Be₂⁷⁺ at a bond length of 2, lowest δg state: finding a lower bound with a short, complete proof

An electron moves around two fixed nuclei on the z axis: A, of charge 4, at z = −1, and B, of charge 4, at z = 1. Its distances are a from A and b from B. E is the lowest level with angular momentum 2 about the z axis. In atomic units, without the constant Coulomb energy between A and B,
  H = −∇²/2 + V, with V = −4/a − 4/b.
A large variational calculation gives a computed E, which guides the searches but is not used in the proofs. The task is to prove a lower bound without a basis set, and to find an upper bound.

The configurations are |a − b| ≤ 2 ≤ a + b. Let c = (a² + b² − 4)/(2ab), the cosine of the angle between the directions to A and B. The lowest state is unique and has no nodes beyond those that its symmetry forces, so it is χ times a function of a and b that is symmetric in a and b, where χ = (x + iy)². As ∇²χ = 0, ∇²(χf) = χΔf, where Δf = ∇²f + 2∇χ·∇f/χ. Then
  |∇a|² = 1, |∇b|² = 1, ∇a·∇b = c, Δa = 6/a, Δb = 6/b.

The local energy of φ = χ exp(−S) is
  W = Hφ/φ = V + ΔS/2 − |∇S|²/2.
For any state ψ of this form, integration by parts gives ⟨ψ|H − W|ψ⟩ = ∫|∇ψ − ψ∇φ/φ|²/2 ≥ 0, so E ≥ inf W (Barta's inequality). Here S must be finite inside the region. It may have cusps, but no kink across a surface, which would add a delta function to W. To be checked by hand, the proof must be short, so allow at most 25 terms in the numerator of W minus a constant, as one fraction in a and b. Limits are for ε → 0⁺. Proved bounds are rounded outwards, the window comes from the printed bounds, and its percentage is rounded up.

A beam search adds simple terms to S one at a time, within that limit, with constants sized from the variational calculation. At each step it keeps up to three forms of S, judged by their gap to the computed E and the length of the numerator, and in all it tries about 8. The steps below retrace the winning form, and show in hindsight that all but the last fall short of the final bound. Each new term is compared with others that are picked afterwards, from those that do clearly worse, or from the best few of those that are too long for the search.

Start with S = α(a + b), for which
  W = (3α − 4)/a + (3α − 4)/b − α² − α²c.
A search over simple configurations finds one that bounds inf W from above.
  At a = 3, b = 1 (on the axis, on the side of B), W is W₁ = −2α² + 4α − 16/3.
So inf W ≤ W₁ = −10/3 − 2(α − 1)². Whatever the coefficients, that is at most −3.33.

Some candidates for a term βf, with all the coefficients optimized (computed):
  f | terms in the numerator | best β | inf W
  ln(2 + ab) | 20 | 2.6 | −2.86
  ln(2 + a) + ln(2 + b) | 22 | 6.6 | −2.98
  ln(a² + b²) | 23 | no gain (meaning under about 1% of what is left to gain)
  a² + b² | 12 | no gain
  ln(10 + a² + b²) | 28 | no gain
  a/(5 + a) + b/(5 + b) | 46 | 14 | −2.96
The winning form has f = ln(2 + ab), for which Δf = 6a/(b(2 + ab)) + 6b/(a(2 + ab)) + 2c/(2 + ab) − a²/(2 + ab)² − b²/(2 + ab)² − 2abc/(2 + ab)², so that S = α(a + b) + β ln(2 + ab).
The optimum has α ≈ 0.126 and β ≈ 2.63. To leave room to round the coefficients, aim for E ≥ −2.9.

Round the coefficients to fractions one at a time, optimizing the rest again. Repeat with larger denominators, and keep the shortest proof found. With S = 3(a + b)/20 + 13 ln(2 + ab)/5,
  ∂S/∂a = 3/20 + 13b/(5(2 + ab)) = (6 + 52b + 3ab)/(20(2 + ab))
  ∂S/∂b = 3/20 + 13a/(5(2 + ab)) = (6 + 52a + 3ab)/(20(2 + ab))
  ΔS = 9/(10a) + 9/(10b) + 78a/(5b(2 + ab)) + 78b/(5a(2 + ab)) + 26c/(5(2 + ab)) − 13a²/(5(2 + ab)²) − 13b²/(5(2 + ab)²) − 26abc/(5(2 + ab)²)
Multiply W + 2.9 by D = 800ab(2 + ab)², which is positive, one part at a time:
  D(V + 2.9) = −12800a − 12800b + 9280ab − 12800a²b − 12800ab² + 9280a²b² − 3200a³b² − 3200a²b³ + 2320a³b³
  DΔS/2 = −8320 + 1440a + 1440b + 14560a² + 14560b² + 1440a²b + 1440ab² + 5200a³b + 5200ab³ + 360a³b² + 360a²b³
  D|∇S|²/2 = ab(6 + 52b + 3ab)² + (6 + 52a + 3ab)(6 + 52b + 3ab)(−4 + a² + b²) + ab(6 + 52a + 3ab)²
    = −144 − 1248a − 1248b + 36a² − 10888ab + 36b² + 312a³ + 312a²b + 312ab² + 312b³ + 5444a³b + 36a²b² + 5444ab³ + 156a⁴b + 468a³b² + 468a²b³ + 156ab⁴ + 9a⁴b² + 18a³b³ + 9a²b⁴
  N = D(W + 2.9) = −8176 − 10112a − 10112b + 14524a² + 20168ab + 14524b² − 312a³ − 11672a²b − 11672ab² − 312b³ − 244a³b + 9244a²b² − 244ab³ − 156a⁴b − 3308a³b² − 3308a²b³ − 156ab⁴ − 9a⁴b² + 2302a³b³ − 9a²b⁴
Using the symmetry, put a = 1 + v + w and b = 1 − v + w, with 0 ≤ v ≤ 1 and w ≥ 0. Then
  N = 960 + 20392w + 17584v² − 5172w² − 5232v²w − 12544w³ + 10976v⁴ − 21992v²w² + 8376w⁴ + 8168v⁴w − 14944v²w³ + 6776w⁵ − 2320v⁶ + 6924v⁴w² − 6888v²w⁴ + 2284w⁶
Rounding each coefficient down gives N ≥ 10Q, where
  Q = 96 + 2030w + 1750v² − 518w² − 524v²w − 1260w³ + 1090v⁴ − 2200v²w² + 837w⁴ + 816v⁴w − 1500v²w³ + 677w⁵ − 232v⁶ + 692v⁴w² − 689v²w⁴ + 228w⁶
    Its terms come closest to cancelling near v² = 1, w = 1.3, so try simple squares, including some that are small there, and choose among them by linear programming:
    = 8(2 − w²)²(3 + 50w + 25v²) + 2(25 + 20w + 11w²)(3w² − 5v²)² + (3 − 2w)²(40w + 39v² + 15v⁴ + 7w⁴) + 5w²(3w − 4v²)² + (1 − v²)(60w + 527v² + 56w² + 4v²w + 180w³ + 232v⁴ + 229w⁴) + 10w + 72v² + 2w² + 26w⁴ + w⁵ + 2v⁴w² + 2w⁶
In the final forms, every term is a product of squares and of factors that are nonnegative in the allowed ranges, so W ≥ −2.9 everywhere, and E ≥ −2.9.

For an upper bound, try ψ = χP exp(−S), with S = α(a + b) and P a polynomial. With the parameters optimized (computed), a constant polynomial gives −2.563.
For one more term in it, eight candidates are tried. The best, and a few of those that do clearly worse, would give:
  ab: −2.564
  a + b: −2.564
  (a − b)²: −2.571
  a² + b²: −2.569
Keep (a − b)².

Take S = 20(a + b)/19 and P = 8 + (a − b)². By the variational principle E ≤ ⟨WP² + |∇P|²/2⟩/⟨P²⟩, where ⟨X⟩ is the mean of X with weight |χ|² exp(−2S). Here
  W = V + ΔS/2 − |∇S|²/2 = −16/(19a) − 16/(19b) − 400(1 + c)/361
  P² = 64 + 16a² − 32ab + 16b² + a⁴ − 4a³b + 6a²b² − 4ab³ + b⁴
  |∇P|²/2 = 4a² − 8ab + 4b² − 4a²c + 8abc − 4b²c
Put a = λ + μ and b = λ − μ. The volume element times |χ|² is proportional to (1 − μ²)²(λ² − 1)²(λ² − μ²), with μ from −1 to 1 and λ from 1 to ∞. Every integrand is then a polynomial times exp(−kλ), and the integrals Aₙ of λⁿ exp(−kλ) obey Aₙ = A₀ + nAₙ₋₁/k.
With the exact means, ⟨P²⟩ ≈ 73.337 and ⟨WP² + |∇P|²/2⟩ ≈ −188.51, which proves E ≤ −2.570.

Together, −2.9 ≤ E ≤ −2.570, a window of 0.33. The continuum for this symmetry starts at 0, so the state is bound, and the window is at most 13% of its binding energy.